Two electrons in H₅³⁺, with neighbouring nuclei 0.4 bohr apart

Nuclei of charges 1, 1, 1, 1 and 1 are fixed with the last four 0.4 bohr from the first, in tetrahedral directions. In atomic units and in the continuum, an electron has h = −∇²/2 − Σ Zₖ/rₖ. Bound the lowest level E of H = h₁ + h₂ + 1/r₁₂.

Final and intermediate bounds are rounded outwards (lower ones down, upper ones up). Gaps come from the printed bounds.

1. The united atom. Sharing the kinetic energy and the repulsion as 1/5, 1/5, 1/5, 1/5, 1/5 makes H an average of ions of charge 5. Their bare ground state has ⟨r₁₂⟩ = 7/16, so Bazley's projection gives E ≥ −25 + min(16/7, 75/8) = −159/7 ≥ −22.72.

2. The two lowest levels e₁ and e₂ of h. With K = (κ² − ∇²)/2, each 1/rₖ is K/κ on e^(−κrₖ) and at most K/(2κ) on its K-orthogonal complement (Coulomb Sturmians). In K's inner product their normalized overlap is S = (1 + κd)e^(−κd) at distance d. So h's nth level is at least −κ²/2 if Σ Zₖ + λₙ ≤ 2κ, where λₙ is the nth largest eigenvalue of SₖₗZₗ.
At κ = 3.82, S is at most 0.5485 (d = 0.4) and 0.2883 (d = 0.4√(8/3)), and λ₁ is at most the largest row sum with the weights 1, 0.73, 0.73, 0.73, 0.73:
nucleus 1: 1 + 2.92·0.5485 ≤ 2.602
nuclei 2, 3, 4 and 5: 1 + (0.5485 + 2.19·0.2883)/0.73 ≤ 2.617
As 5 + 2.617 ≤ 2·3.82, e₁ ≥ −3.82²/2 ≥ −7.30.
At κ = 3.05, S, rounded up by less than 0.001, is 0.656 and 0.409, and by interlacing λ₂ is at most the largest absolute row sum after subtracting 0.655 from every S:
nucleus 1: 0.345 + 4·0.001 = 0.349
nuclei 2, 3, 4 and 5: 0.345 + 0.001 + 3·0.247 = 1.087
As 5 + 1.087 ≤ 2·3.05, e₂ ≥ −4.66. Without repulsion, E ≥ −2·7.30 = −14.6.

3. Projecting on the unknown orbital. With Δ = e₂ − e₁, the dipole sum rule limits each coordinate's variance in h's ground state to 1/(2Δ), so ⟨r₁₂⟩ ≤ √(3/Δ) for two electrons in it. Bazley's bound 2e₁ + min(√(Δ/3), Δ) rises with both levels, so their lower bounds may stand in.
E ≥ −2·7.30 + min(√(2.64/3), 2.64) ≥ −13.67.

4. A trial state. Put both electrons in (1 + s)e^(−s) at nucleus 1, with s = 3.7r. Its kinetic energy is (3/14)·3.7², its self-repulsion is (5373/12544)·3.7, and its potential is 3.7·v(s), with v = 1/s − (1/s + 19/14 + 5s/7 + s²/7)e^(−2s).
Charge 1 at the centre: v = 9/14.
Charge 4 at distance 0.4: s = 1.48 and v ≥ 0.49934.
So E ≤ (3/7)·3.7² − 7.4·(9/14 + 4·0.49934) + (5373/12544)·3.7 ≤ −12.08.

Result: −13.67 ≤ E ≤ −12.08. Relative to the trial state's total binding, 12.08, the gaps are 88.1% (united atom), 20.9% (no repulsion) and 13.2% (sum rule). A Gaussian basis gives e₁ ≈ −6.92 and e₂ ≈ −3.01 (uncertified), with which step 3 would give −12.70. Every triplet lies above −7.30 − 4.66 = −11.96, so at least 0.12 above E.

Second case. Nuclei of charges 1, 1, 1, 1 and 1 are fixed with the last four 0.6 bohr from the first, in tetrahedral directions.

1. The united atom. As in the last case.

2. The two lowest levels e₁ and e₂ of h.
At κ = 3.51, S is at most 0.3781 (d = 0.6) and 0.1425 (d = 0.6√(8/3)), and λ₁ is at most the largest row sum with the weights 1, 0.66, 0.66, 0.66, 0.66:
nucleus 1: 1 + 2.64·0.3781 ≤ 1.999
nuclei 2, 3, 4 and 5: 1 + (0.3781 + 1.98·0.1425)/0.66 ≤ 2.001
As 5 + 2.001 ≤ 2·3.51, e₁ ≥ −3.51²/2 ≥ −6.17.
At κ = 3.16, S, rounded up by less than 0.001, is 0.435 and 0.186, and by interlacing λ₂ is at most the largest absolute row sum after subtracting 0.434 from every S:
nucleus 1: 0.566 + 4·0.001 = 0.57
nuclei 2, 3, 4 and 5: 0.566 + 0.001 + 3·0.249 = 1.314
As 5 + 1.314 ≤ 2·3.16, e₂ ≥ −5.00. Without repulsion, E ≥ −2·6.17 = −12.34.

3. Projecting on the unknown orbital.
E ≥ −2·6.17 + min(√(1.17/3), 1.17) ≥ −11.72.

4. A trial state. Put both electrons in (1 + s)e^(−s) at nucleus 1, with s = 3r. Its kinetic energy is (3/14)·3², its self-repulsion is (5373/12544)·3, and its potential is 3·v(s), with v = 1/s − (1/s + 19/14 + 5s/7 + s²/7)e^(−2s).
Charge 1 at the centre: v = 9/14.
Charge 4 at distance 0.6: s = 1.8 and v ≥ 0.45551.
So E ≤ (3/7)·3² − 6·(9/14 + 4·0.45551) + (5373/12544)·3 ≤ −9.64.

Result: −11.72 ≤ E ≤ −9.64. Relative to the trial state's total binding, 9.64, the gaps are 136% (united atom), 28.0% (no repulsion) and 21.6% (sum rule). A Gaussian basis gives e₁ ≈ −5.56 and e₂ ≈ −2.84 (uncertified), with which step 3 would give −10.17.